Relaxation rate of a birth–death process with saturable gain

A count n = 0, 1, 2, … rises by one at rate b(n) = 16(n + 1)/(n + 3) (saturable gain) and falls by one at rate d(n) = 4n + 0.02n(n − 1)(n − 2) (decay + three-body loss). Bound the generator's gap Δ, with no cut-off on n.

Bounds are rounded outwards (lower ones down, upper ones up), and the constant B in Hardy's inequality is rounded up. Percentages come from the printed bounds.

For any observable f, the differences f(n+1) − f(n) decay under a tridiagonal matrix whose row n is −d(n), a(n) = b(n) + d(n+1), −b(n+1). Constants drop out, so its lowest level is Δ. A positive trial vector with successive ratios v(n) gives Chen's Barta-type bound Δ ≥ inf κ(n), κ = a(n) − d(n)/v(n−1) − b(n+1)v(n).
With v = 1, κ = (3n⁴ + 18n³ + 215n² + 1364n + 800)/[50(n + 3)(n + 4)], and runs 4/3, 2.4, 229/75, 3.60, 4.15, 214/45, …. Its least value is at n = 0, so Δ ≥ 4/3.

From π(n+1)/π(n) = b(n)/d(n+1), the equilibrium π runs 0.166, 0.221, 0.221, 0.175, 0.113, 0.061, 0.028, 0.011, 0.0035, …, with median 2. Hardy's inequality gives Δ ≥ 1/(4B), where B is the largest product of a tail's probability and the resistance Σ1/(πb) between it and the median. From the unrounded π, the largest on each side are 0.1657 × 1.698 for n ≤ 0 and 0.2176 × 1.007 for n ≥ 4. So Δ ≥ 1/(4 × 0.282) ≥ 0.886.

To force κ ≥ x, take p(n) = b(n+1)v(n) from the pivots p(n) = a(n) − x − b(n)d(n)/p(n−1). Long values of b, d and a are shown to five digits, but used unrounded:
n | b | d | a | p at x = 3.01, rounded down | at 3.02, up
0 | 16/3 | 0 | 28/3 | 6.323 | 6.314
1 | 8 | 4 | 16 | 7.929 | 7.912
2 | 9.6 | 8 | 21.72 | 9.024 | 8.994
3 | 32/3 | 12.12 | 2036/75 | 9.81 | 9.753
4 | 80/7 | 16.48 | 1142/35 | 10.41 | 10.3
5 | 12 | 21.2 | 38.4 | 10.95 | 10.69
6 | 112/9 | 26.4 | 2009/45 | 11.63 | 10.9
7 | 12.8 | 32.2 | 51.52 | 13.07 | 10.69
8 | 144/11 | 38.72 | 59.171 | 17.37 | 8.735
9 | 40/3 | 46.08 | 1016/15 | – | −5.624
As p(8) ≥ b(9), continue with v = 1. Then κ(9 + j) − 3.01 ≥ (6j⁴ + 252j³ + 4017j² + 29187j + 79636)/[100(j + 12)(j + 13)] ≥ 0, so Δ ≥ 3.01. The pivot −5.624 shows that a finite block has a level at or below 3.02, so Δ ≤ 3.02.

The same two tests, with x optimized:
pivots kept | tail v | Δ ≥ | Δ ≤ | width over the best upper bound | seconds
2 | 1 | 2.02 | 6.11 | 136% | 0.1
4 | 1 | 2.70 | 3.88 | 39% | 0.1
6 | 1 | 2.957 | 3.21 | 8.4% | 0.1
7 | 1 | 2.996 | 3.092 | 3.2% | 0.1
9 | 1 | 3.0153 | 3.0238 | 0.28% | 0.1
11 | 1 | 3.01679 | 3.01719 | 0.013% | 0.1
13 | 1 | 3.01685 | 3.01687 | <0.001% | 0.1

So 3.01685 ≤ Δ ≤ 3.01687, a width of under 0.001% of the upper bound. Hardy reaches 29% of that bound, and v = 1 reaches 44%. The test function n has ⟨b⟩/Var n ≈ 9.21/2.92, about 1.05 times that bound (uncertified).